Order of two Bloch levels at k = (1/2, −1/2) in an oblique lattice with plane group p2

A particle in the infinite continuum has H = −∇² + V, with

V = −0.3 C₁ + 0.2 C₂ − 0.2 C₃
C₁ = cos x
C₂ = cos y
C₃ = cos(x − y)

The coordinates are the phases bᵢ·r of the cell's reciprocal basis, so ∇² = ∂x² + 0.5∂x∂y + 1.25∂y², with energies in units of ħ²b₁²/2m. Reciprocal vectors G = (h, j) have integer entries, and |G|² = h² + 0.5hj + 1.25j².

At Bloch vector k = (1/2, −1/2), sector A is even under (x, y) → (−x, −y). Sector B is odd under (−x, −y). Bound their lowest levels, E_A and E_B, and Δ = E_B − E_A.

Bounds are rounded outwards (lower ones down, upper ones up). Percentages, and bounds on Δ for this V, come from the printed numbers.

Term by term V ≥ −(0.3×1 + 0.2×1 + 0.2×1) = −0.7, and subdividing the cell proves V ≥ v = −0.367.

Sector A has symmetrized waves of kinetic energy 0.4375, 0.6875, 2.1875, …, of which eight are needed.

function | kinetic energy t | mean square
f₁ = cos(x/2 − y/2) | 0.4375 | 1/2
f₂ = cos(x/2 + y/2) | 0.6875 | 1/2
f₃ = cos(3x/2 − y/2) | 2.1875 | 1/2
f₄ = cos(x/2 − 3y/2) | 2.6875 | 1/2
f₅ = cos(3x/2 + y/2) | 2.9375 | 1/2
f₆ = cos(3x/2 − 3y/2) | 3.9375 | 1/2
f₇ = cos(5x/2 − y/2) | 5.9375 | 1/2
f₈ = cos(5x/2 − 3y/2) | 7.1875 | 1/2

C₁f₁ = (1/2) f₂ + (1/2) f₃
C₂f₁ = (1/2) f₂ + (1/2) f₄
C₃f₁ = (1/2) f₁ + (1/2) f₆
Vf₁ = −0.1 f₁ − 0.05 f₂ − 0.15 f₃ + 0.1 f₄ − 0.1 f₆
C₁f₃ = (1/2) f₁ + (1/2) f₇
C₂f₃ = (1/2) f₅ + (1/2) f₆
C₃f₃ = (1/2) f₂ + (1/2) f₈
Vf₃ = −0.15 f₁ − 0.1 f₂ + 0.1 f₅ + 0.1 f₆ − 0.15 f₇ − 0.1 f₈

So f₁ has energy θ = 0.4375 − 0.1 = 0.3375, and squared couplings (after normalization) w₂ = 0.05² = 0.0025, w₃ = 0.15² = 0.0225, w₄ = 0.1² = 0.01 and w₆ = 0.1² = 0.01. Orthogonal to f₁ and f₃, H ≥ t + v ≥ 0.6875 − 0.367 = 0.3205. So E = 0.2591 is a lower bound if the Schur complement of H − E on f₁ and f₃ is nonnegative. Each other function lowers that by at most the product of its couplings over t + v − E, which leaves 1/2 × [[a, b], [b, c]], with
a = 0.0784 − 0.0025/0.0614 − 0.01/2.0614 − 0.01/3.3114 ≥ 0.02981
c = 1.9284 − 0.01/0.0614 − 0.01/2.3114 − 0.01/3.3114 − 0.0225/5.3114 − 0.01/6.5614 ≥ 1.75242
|b| = |−0.15 − 0.005/0.0614 + 0.01/3.3114| ≤ 0.22842
As a > 0 and ac ≥ b², E_A ≥ 0.2591. From above, f₁ + u f₃ has energy (0.3375 − 0.3 u + 2.1875 u²)/(1 + u²), and u = 0.081 gives E_A ≤ 0.3255.

Sector B starts at t = 0.4375, 0.6875, 2.1875, …, of which seven are needed.

function | t | mean square
g₁ = sin(x/2 − y/2) | 0.4375 | 1/2
g₂ = sin(x/2 + y/2) | 0.6875 | 1/2
g₃ = sin(3x/2 − y/2) | 2.1875 | 1/2
g₄ = sin(x/2 − 3y/2) | 2.6875 | 1/2
g₅ = sin(3x/2 + y/2) | 2.9375 | 1/2
g₆ = sin(x/2 + 3y/2) | 3.4375 | 1/2
g₇ = sin(3x/2 − 3y/2) | 3.9375 | 1/2

C₁g₁ = −(1/2) g₂ + (1/2) g₃
C₂g₁ = (1/2) g₂ + (1/2) g₄
C₃g₁ = −(1/2) g₁ + (1/2) g₇
Vg₁ = 0.1 g₁ + 0.25 g₂ − 0.15 g₃ + 0.1 g₄ − 0.1 g₇
C₁g₂ = −(1/2) g₁ + (1/2) g₅
C₂g₂ = (1/2) g₁ + (1/2) g₆
C₃g₂ = (1/2) g₃ − (1/2) g₄
Vg₂ = 0.25 g₁ − 0.1 g₃ + 0.1 g₄ − 0.15 g₅ + 0.1 g₆

Here θ = 0.4375 + 0.1 = 0.5375, and w₂ = 0.25² = 0.0625, w₃ = 0.15² = 0.0225, w₄ = 0.1² = 0.01 and w₇ = 0.1² = 0.01. Keeping g₁ and g₂, with E = 0.341 below 2.1875 − 0.367:
a = 0.1965 − 0.0225/1.4795 − 0.01/1.9795 − 0.01/3.2295 ≥ 0.1731
c = 0.3465 − 0.01/1.4795 − 0.01/1.9795 − 0.0225/2.2295 − 0.01/2.7295 ≥ 0.3209
|b| = |0.25 − 0.015/1.4795 − 0.01/1.9795| ≤ 0.2349
As a > 0 and ac ≥ b², E_B ≥ 0.341. From above, g₁ + u g₂ has energy (0.5375 + 0.5 u + 0.6875 u²)/(1 + u²), and u = −0.74 gives E_B ≤ 0.352.

So far 0.0155 ≤ Δ ≤ 0.0929, which already puts A lower. Now let P project on a sector's n functions of least kinetic energy, listed above or not. Ritz's upper bound ignores the rest. Schur's lower bound keeps the couplings to them, but lowers V to −0.367 among them. Aronszajn's lowers W = V + 0.367 ≥ 0 to WP(PWP)⁻¹PW, and also bounds the second level, which Temple's inequality needs.

sector | n | Ritz (upper) | Schur | Aronszajn | Temple | (upper − best lower)/splitting | time
A | 1 | 0.338 | 0.267 | 0.276 | −1.101 | 193% | 3 ms
A | 3 | 0.3163 | 0.3101 | 0.3103 | 0.2720 | 19% | 3 ms
A | 7 | 0.311181 | 0.311117 | 0.311119 | 0.310157 | 0.19% | 3 ms
A | 16 | 0.31112242 | 0.31112237 | 0.31112237 | 0.31112121 | 0.00016% | 4 ms
B | 1 | 0.54 | 0.14 | 0.24 | −0.06 | 932% | 3 ms
B | 3 | 0.3495 | 0.3422 | 0.3426 | 0.3112 | 21% | 3 ms
B | 7 | 0.343325 | 0.343303 | 0.343304 | 0.343059 | 0.065% | 3 ms
B | 16 | 0.34330501 | 0.34330499 | 0.34330499 | 0.34330483 | 6.2×10⁻⁵% | 4 ms

Hence 0.03218257 ≤ Δ ≤ 0.03218264, and A is lower. Among all the levels at this k (uncertified), E_A is band 1 and E_B is band 2.

First-order perturbation theory gives Δ = 0.2. Second order gives 0.3375 − 0.0025/0.25 − 0.0225/1.75 − 0.01/2.25 − 0.01/3.5 ≈ 0.3073 for A, which is provably too low, by about 12% of |Δ|. For B it gives 0.5375 − 0.0625/0.25 − 0.0225/1.75 − 0.01/2.25 − 0.01/3.5 ≈ 0.2673, which is provably too low, by about 236% of |Δ|.

With λV in place of V, the two unrounded second-order sums predict Δ ≈ 0.2 λ − 0.24 λ².

λ | predicted | certified Δ
−1 | −0.440 | [−0.325, −0.324]
0.25 | 0.0350 | [0.0347, 0.0348]
0.5 | 0.0400 | [0.0443, 0.0444]
1 | −0.0400 | [0.0321, 0.0322]
2 | −0.560 | [−0.0115, −0.0114]
4 | −3.04 | [−0.0779, −0.0778]

By continuity the two levels cross between λ = 1 and 2.